Do the charges −1, −1.1 and 1.2 bind at masses 1, 0.9 and ∞?

In the 3D continuum (ħ = 1), three particles with masses 1, 0.9 and ∞ and charges −1, −1.1 and 1.2 have
H = p₁²/2 + 5p₂²/9 + 1.1/r₁₂ − 1.2/r₁₃ − 1.32/r₂₃.
E is the bottom of the spectrum, with particle 3 fixed.

Final and intermediate bounds are rounded outwards (lower ones down, upper ones up), with their coefficients rounded in the safe direction. Percentages come from the printed numbers.

1. The threshold. The atom 13 has reduced mass 1 and energy −0.72 and the atom 23 has reduced mass 0.9 and energy −0.78408, so binding means E < −0.78408. Far away, particle 1 feels −1/(10r), which guarantees some binding but not how much.

2. One exponential. Any state's mean energy bounds E from above. Put r₁₂ = x + y, r₁₃ = x + z, r₂₃ = y + z, with volume r₁₂r₁₃r₂₃ dx dy dz. For the weight exp(−αx − βy − γz), let Π = αβγ. In units of 1/Π³, the overlap (the integral of 1) is 2(α + β + γ)(αβ + αγ + βγ) − 4Π, and the integral of 1/r₁₂ is 2α²β² + (α + β + γ)Π. By parts, ψ = e^(−F) has ⟨p²⟩ = ⟨∇²F⟩/2. Between two exponentials with exponents a, b and a′, b′ at a particle, its p² gives (a + b)(a′ + b′) − (ab′ + a′b)(1 − cos θ), with θ the angle there, and the integral of 1 − cos θ₁ is 4α²(β + γ). Take ψ = exp(r₁₂/2 − 2r₁₃ − 2r₂₃).
ψ² has (α, β, γ) = (3, 3, 8), Π = 72 and overlap 2·14·57 − 4·72 = 1308. 1/r₁₂ gives 2·9² + 1008 = 1170, 1/r₁₃ gives 2·24² + 1008 = 2160 and 1/r₂₃ gives 2·24² + 1008 = 2160.
Then p₁² gives −(1/2)·1170 + 2·2160 = 3735 and p₂² gives −(1/2)·1170 + 2·2160 = 3735. The kinetic energy is (1/2)·3735 + (5/9)·3735 = 7885/2 and the net attraction is −1.1·1170 + 1.2·2160 + 1.32·2160 = 4156.2.
Multiplying the exponents by λ gives ⟨H⟩ ≤ 3.0142λ² − 3.1775λ. At λ ≈ 0.5271, E ≤ −3.1775²/(4·3.0142) ≤ −0.8374. That is 6.8% below −0.78408.

3. Two exponentials. Take ψ = φ + 0.9χ, with φ = exp(r₁₂ − 4r₁₃ − 8r₂₃) and χ = exp(r₁₂ − 8r₁₃ − 4r₂₃).
φ² has (α, β, γ) = (6, 14, 24), Π = 2016 and overlap 2·44·564 − 4·2016 = 41568. 1/r₁₂ gives 2·84² + 88704 = 102816, 1/r₁₃ gives 2·144² + 88704 = 130176 and 1/r₂₃ gives 2·336² + 88704 = 314496.
Then p₁² gives −102816 + 4·130176 = 417888 and p₂² gives −102816 + 8·314496 = 2413152. The kinetic energy is (1/2)·417888 + (5/9)·2413152 = 1549584 and the net attraction is −1.1·102816 + 1.2·130176 + 1.32·314496 = 458248.32.
φχ has (α, β, γ) = (10, 10, 24), Π = 2400 and overlap 2·44·580 − 4·2400 = 41440. 1/r₁₂ gives 2·100² + 105600 = 125600, 1/r₁₃ gives 2·240² + 105600 = 220800 and 1/r₂₃ gives 2·240² + 105600 = 220800. The three 1 − cos θ give 13600, 13600 and 46080.
Then p₁² gives 21·41440 + 12·13600 = 1033440 and p₂² gives 21·41440 + 12·13600 = 1033440. The kinetic energy is (1/2)·1033440 + (5/9)·1033440 = 3272560/3 and the net attraction is −1.1·125600 + 1.2·220800 + 1.32·220800 = 418256.
χ² has (α, β, γ) = (14, 6, 24), Π = 2016 and overlap 2·44·564 − 4·2016 = 41568. 1/r₁₂ gives 2·84² + 88704 = 102816, 1/r₁₃ gives 2·336² + 88704 = 314496 and 1/r₂₃ gives 2·144² + 88704 = 130176.
Then p₁² gives −102816 + 8·314496 = 2413152 and p₂² gives −102816 + 4·130176 = 417888. The kinetic energy is (1/2)·2413152 + (5/9)·417888 = 1438736 and the net attraction is −1.1·102816 + 1.2·314496 + 1.32·130176 = 436129.92.
Relative to φ², the other two have the weights 1.8·(21/25)³ ≈ 1.066867 and 0.81·1³ = 0.81. The sums are about 119449 for the norm, 3878760 for the kinetic energy and 1257740 for the attraction.
Multiplying the exponents by λ gives ⟨H⟩ ≤ 32.473λ² − 10.529λ. At λ ≈ 0.1621, E ≤ −10.529²/(4·32.473) ≤ −0.8534.

4. Bazley's lower bound. Without 1.1/r₁₂ the ground state is exp(−1.2r₁₃ − 1.188r₂₃), at −0.72 − 0.78408 = −1.50408, and the next level is 0.54 higher. The bare ground state has ⟨r₁₂⟩ = 3/2.4 + 3/2.376 − (3·1.2² + 7·1.2·1.188 + 3·1.188²)/(2·2.388³) ≤ 1.833, so by Cauchy–Schwarz 1.1/r₁₂ is at least 1.1/1.833 times its projector. That lifts this one state and leaves the next level where it is.
E ≥ −1.50408 + min(1.1/1.833, 0.54) ≥ −0.9641.

Result: −0.9641 ≤ E ≤ −0.8534. The system is bound by at least 0.8534 − 0.78408 ≥ 0.0693, or about 8.8% of the atom's binding energy. A large basis gives −0.8586 (uncertified), so the proof finds about 93% of the binding.
Step 3's state has ⟨1/r₁₂⟩ ≤ 0.435, ⟨1/r₁₃⟩ ≈ 0.842 and ⟨1/r₂₃⟩ ≈ 0.890. So it stays below −0.78408 while the coefficient of 1/r₁₂ is under 1.1 + 0.0693/0.435 ≥ 1.25.

Second case. Three particles with masses 1, 0.9 and ∞ and charges −1, −1.2 and 1.2 have
H = p₁²/2 + 5p₂²/9 + 1.2/r₁₂ − 1.2/r₁₃ − 1.44/r₂₃.

1. The threshold. The atom 13 has reduced mass 1 and energy −0.72 and the atom 23 has reduced mass 0.9 and energy −0.93312, so binding means E < −0.93312.

2. One exponential. Take ψ = exp(−r₁₃/2 − 6r₂₃).
ψ² has (α, β, γ) = (1, 12, 13), Π = 156 and overlap 2·26·181 − 4·156 = 8788. 1/r₁₂ gives 2·12² + 4056 = 4344, 1/r₁₃ gives 2·13² + 4056 = 4394 and 1/r₂₃ gives 2·156² + 4056 = 52728.
Then p₁² gives (1/2)·4394 = 2197 and p₂² gives 6·52728 = 316368. The kinetic energy is (1/2)·2197 + (5/9)·316368 = 353717/2 and the net attraction is −1.2·4344 + 1.2·4394 + 1.44·52728 = 75988.32.
Multiplying the exponents by λ gives ⟨H⟩ ≤ 20.125λ² − 8.6468λ. At λ ≈ 0.2148, E ≤ −8.6468²/(4·20.125) ≤ −0.9287. That is 0.47% above −0.93312.

3. Two exponentials. Take ψ = φ + χ/2, with φ = exp(2r₁₂ − 6r₁₃ − 5r₂₃) and χ = exp(−r₁₃ − 6r₂₃).
φ² has (α, β, γ) = (8, 6, 22), Π = 1056 and overlap 2·36·356 − 4·1056 = 21408. 1/r₁₂ gives 2·48² + 38016 = 42624, 1/r₁₃ gives 2·176² + 38016 = 99968 and 1/r₂₃ gives 2·132² + 38016 = 72864.
Then p₁² gives −2·42624 + 6·99968 = 514560 and p₂² gives −2·42624 + 5·72864 = 279072. The kinetic energy is (1/2)·514560 + (5/9)·279072 = 412320 and the net attraction is −1.2·42624 + 1.2·99968 + 1.44·72864 = 173736.96.
φχ has (α, β, γ) = (5, 9, 18), Π = 810 and overlap 2·32·297 − 4·810 = 15768. 1/r₁₂ gives 2·45² + 25920 = 29970, 1/r₁₃ gives 2·90² + 25920 = 42120 and 1/r₂₃ gives 2·162² + 25920 = 78408. The three 1 − cos θ give 2700, 7452 and 18144.
Then p₁² gives 4·15768 + 2·2700 = 68472 and p₂² gives 18·15768 + 12·7452 = 373248. The kinetic energy is (1/2)·68472 + (5/9)·373248 = 241596 and the net attraction is −1.2·29970 + 1.2·42120 + 1.44·78408 = 127487.52.
χ² has (α, β, γ) = (2, 12, 14), Π = 336 and overlap 2·28·220 − 4·336 = 10976. 1/r₁₂ gives 2·24² + 9408 = 10560, 1/r₁₃ gives 2·28² + 9408 = 10976 and 1/r₂₃ gives 2·168² + 9408 = 65856.
Then p₁² gives 10976 and p₂² gives 6·65856 = 395136. The kinetic energy is (1/2)·10976 + (5/9)·395136 = 225008 and the net attraction is −1.2·10560 + 1.2·10976 + 1.44·65856 = 95331.84.
Relative to φ², the other two have the weights (176/135)³ ≈ 2.215831 and (1/4)·(22/7)³ ≈ 7.760933. The sums are about 141531 for the norm, 2693930 for the kinetic energy and 1196090 for the attraction.
Multiplying the exponents by λ gives ⟨H⟩ ≤ 19.035λ² − 8.4510λ. At λ ≈ 0.2220, E ≤ −8.4510²/(4·19.035) ≤ −0.9380.

4. Bazley's lower bound. Without 1.2/r₁₂ the ground state is exp(−1.2r₁₃ − 1.296r₂₃), at −0.72 − 0.93312 = −1.65312, and the next level is 0.54 higher. The bare ground state has ⟨r₁₂⟩ = 3/2.4 + 3/2.592 − (3·1.2² + 7·1.2·1.296 + 3·1.296²)/(2·2.496³) ≤ 1.757, so by Cauchy–Schwarz 1.2/r₁₂ is at least 1.2/1.757 times its projector.
E ≥ −1.65312 + min(1.2/1.757, 0.54) ≥ −1.1132.

Result: −1.1132 ≤ E ≤ −0.9380. The system is bound by at least 0.9380 − 0.93312 ≥ 0.0048, or about 0.51% of the atom's binding energy, which step 2's state missed. A large basis gives −0.9424 (uncertified), so the proof finds about 52% of the binding.
Step 3's state has ⟨1/r₁₂⟩ ≤ 0.300, ⟨1/r₁₃⟩ ≈ 0.437 and ⟨1/r₂₃⟩ ≈ 1.19. So it stays below −0.93312 while the coefficient of 1/r₁₂ is under 1.2 + 0.0048/0.300 = 1.216.